The order of the low levels of Li₂H₂⁶⁺ (line, R = 0.8 bohr)

Two electrons move in the continuum around fixed nuclei: H(1), Li(1), Li(2) and H(2) lie on a line in that order, with spacing R, where R = 0.8. In atomic units Ĥ = h₁ + h₂ + 1/r₁₂, with h = −∇²/2 − 1/r_H(1) − 3/r_Li(1) − 3/r_Li(2) − 1/r_H(2). Energies omit the nuclear repulsion, 2·3/0.8 + 9/0.8 + 2·3/1.6 + 1/2.4 ≈ 22.917. The point group is D∞h, of whose rotations about the z axis only multiples of 45° are used to sort the states. Levels are numbered 1¹Σg⁺, 2¹Σg⁺, … in each sector. How much of their order can be proved?

Bounds are rounded outwards (lower ones down, upper ones up). Gaps come from the printed numbers.

The states of h below −1.58 are counted by the eigenvalues above 1 of its Birman–Schwinger kernel. Expanding that in 2024 Sturmians, with a bound on the rest, shows that eigenvalue number 30 is at most 0.971, so there are only 29: 5×σg + 4×σu + 4×πu + 2×πg + 2×δg + δu + φu. Gaussian orbitals |i⟩ approximate those, and 2×σg + σu + πg + πu more allow for correlation. Bounds on their residuals prove h ≥ Σ eᵢ|i⟩⟨i| − 1.58(1 − P), where P projects on all 36. These are the main ones used below, with their radius about the centre of charge, their mean inverse distance from each kind of centre (which shows where they sit) and their e:

orbital | √⟨r²⟩ | ⟨1/r_H(1)⟩ | ⟨1/r_Li(1)⟩ | e
1σg | 0.574 | 0.90 | 2.33 | −10.897
1σu | 0.762 | 1.03 | 2.16 | −8.218
1πu | 1.05 | 0.73 | 1.13 | −5.144
2σg | 1.37 | 1.10 | 1.01 | −4.827
2σu | 1.6 | 0.96 | 1.01 | −3.917
3σg | 1.4 | 0.75 | 0.92 | −3.843
1πg | 1.5 | 0.73 | 0.82 | −3.423
1δg | 1.7 | 0.55 | 0.68 | −2.936
2πu | 2.2 | 0.49 | 0.62 | −2.683
4σg | 2.6 | 0.51 | 0.55 | −2.436
3σu | 2.3 | 0.68 | 0.56 | −2.290

Without repulsion a configuration has its bare energy, the sum of its e. A state with an electron outside P is only known to lie above −10.897 − 1.58 = −12.477, a ceiling on every bound from these orbitals. Bazley's projection restores part of the repulsion: by Cauchy–Schwarz, 1/r₁₂ is at least the operator that is (Q r₁₂ Q)⁻¹ on a set Q of configurations and 0 elsewhere, so that replacement lowers every level. Here Q holds all 1296 products, and the true Ĥ in the same space gives upper bounds (41 s). Each gap is relative to the level's distance below the one-electron ion at −10.896.

level | leading configuration (uncertified) | its bare energy | lower | upper | gap
1¹Σg⁺ | (1σg)² 98% | −10.897 − 10.897 = −21.794 | −20.212 | −20.102 | 1.2%
1³Σu⁺ | 1σg 1σu over 99% | −10.897 − 8.218 = −19.115 | −18.081 | −18.053 | 0.39%
1¹Σu⁺ | 1σg 1σu 97% | −10.897 − 8.218 = −19.115 | −17.384 | −17.204 | 2.9%
2¹Σg⁺ | (1σu)² 88% | −8.218 − 8.218 = −16.436 | −15.154 | −15.033 | 2.9%
1³Πu | 1σg 1πu 99% | −10.897 − 5.144 = −16.041 | −15.101 | −15.076 | 0.60%
1¹Πu | 1σg 1πu 97% | −10.897 − 5.144 = −16.041 | −14.956 | −14.890 | 1.7%
1³Σg⁺ | 1σg 2σg 99% | −10.897 − 4.827 = −15.724 | −14.932 | −14.914 | 0.45%
3¹Σg⁺ | 1σg 2σg 90% | −10.897 − 4.827 = −15.724 | −14.794 | −14.719 | 2.0%
2³Σu⁺ | 1σg 2σu 98% | −10.897 − 3.917 = −14.814 | −14.103 | −14.077 | 0.82%
2¹Σu⁺ | 1σg 2σu 94% | −10.897 − 3.917 = −14.814 | −14.016 | −13.942 | 2.4%
2³Σg⁺ | 1σg 3σg 98% | −10.897 − 3.843 = −14.740 | −13.976 | −13.948 | 0.92%
4¹Σg⁺ | 1σg 3σg 93% | −10.897 − 3.843 = −14.740 | −13.929 | −13.859 | 2.4%
1³Πg | 1σg 1πg 97% | −10.897 − 3.423 = −14.320 | −13.610 | −13.582 | 1.0%
1¹Πg | 1σg 1πg 95% | −10.897 − 3.423 = −14.320 | −13.603 | −13.571 | 1.2%
1³Δg | 1σg 1δg 97% | −10.897 − 2.936 = −13.833 | −13.222 | −13.181 | 1.8%
1¹Δg | 1σg 1δg 97% | −10.897 − 2.936 = −13.833 | −13.219 | −13.172 | 2.1%
2³Πu | 1σg 2πu 96% | −10.897 − 2.683 = −13.580 | −13.040 | −13.021 | 0.89%
2¹Πu | 1σg 2πu 92% | −10.897 − 2.683 = −13.580 | −13.002 | −12.965 | 1.8%
3³Σg⁺ | 1σg 4σg 99% | −10.897 − 2.436 = −13.333 | −12.878 | −12.841 | 1.9%
5¹Σg⁺ | 1σg 4σg 97% | −10.897 − 2.436 = −13.333 | −12.851 | −12.780 | 3.8%
3³Σu⁺ | 1σg 3σu 92% | −10.897 − 2.290 = −13.187 | −12.704 | −12.658 | 2.6%
3¹Σu⁺ | 1σg 3σu 92% | −10.897 − 2.290 = −13.187 | −12.701 | −12.651 | 2.8%

The same calculation puts every other level at −12.546 or above, so exactly 8·1 + 4·2 + 6·3 + 4·6 = 58 states lie lower, counting each level's spin and spatial degeneracy. The proved order is 1¹Σg⁺ < 1³Σu⁺ < 1¹Σu⁺ < {2¹Σg⁺, 1³Πu} < {1¹Πu, 1³Σg⁺} < 3¹Σg⁺ < 2³Σu⁺ < {2¹Σu⁺, 2³Σg⁺} < 4¹Σg⁺ < {1³Πg, 1¹Πg} < {1³Δg, 1¹Δg} < 2³Πu < 2¹Πu < {3³Σg⁺, 5¹Σg⁺} < {3³Σu⁺, 3¹Σu⁺}, with overlapping enclosures in braces.

Separate Temple–Lehmann bounds with correlated Gaussians narrow 1¹Σg⁺ to [−20.11040862, −20.11040417], 1³Σu⁺ to [−18.05532785, −18.05531820] and 1¹Σu⁺ to [−17.2194580, −17.2194385].

Where one configuration makes up at least half of both a triplet and a singlet of the same symmetry, the best of these enclosures test Hund's rule. The means are those of the pure configuration in each spin:

configuration | levels | ⟨r₁₂⟩ | ⟨1/r₁₂⟩ | singlet − triplet | lower level
1σg 1σu | 1³Σu⁺, 1¹Σu⁺ | 1.06, 0.669 | 1.08, 2.04 | [0.83586020, 0.83588935] | triplet
1σg 1πu | 1³Πu, 1¹Πu | 1.18, 1.05 | 0.995, 1.24 | [0.120, 0.211] | triplet
1σg 2σg | 1³Σg⁺, 3¹Σg⁺ | 1.40, 1.35 | 0.838, 1.04 | [0.120, 0.213] | triplet
1σg 2σu | 2³Σu⁺, 2¹Σu⁺ | 1.60, 1.58 | 0.760, 0.915 | [0.061, 0.161] | triplet
1σg 3σg | 2³Σg⁺, 4¹Σg⁺ | 1.43, 1.42 | 0.817, 0.897 | [0.019, 0.117] | triplet
1σg 1πg | 1³Πg, 1¹Πg | 1.52, 1.51 | 0.773, 0.820 | [−0.021, 0.039] | undecided
1σg 1δg | 1³Δg, 1¹Δg | 1.71, 1.71 | 0.677, 0.692 | [−0.038, 0.050] | undecided
1σg 2πu | 2³Πu, 2¹Πu | 2.14, 2.13 | 0.579, 0.644 | [0.019, 0.075] | triplet
1σg 4σg | 3³Σg⁺, 5¹Σg⁺ | 2.51, 2.50 | 0.494, 0.552 | [−0.010, 0.098] | undecided
1σg 3σu | 3³Σu⁺, 3¹Σu⁺ | 2.18, 2.18 | 0.544, 0.556 | [−0.043, 0.053] | undecided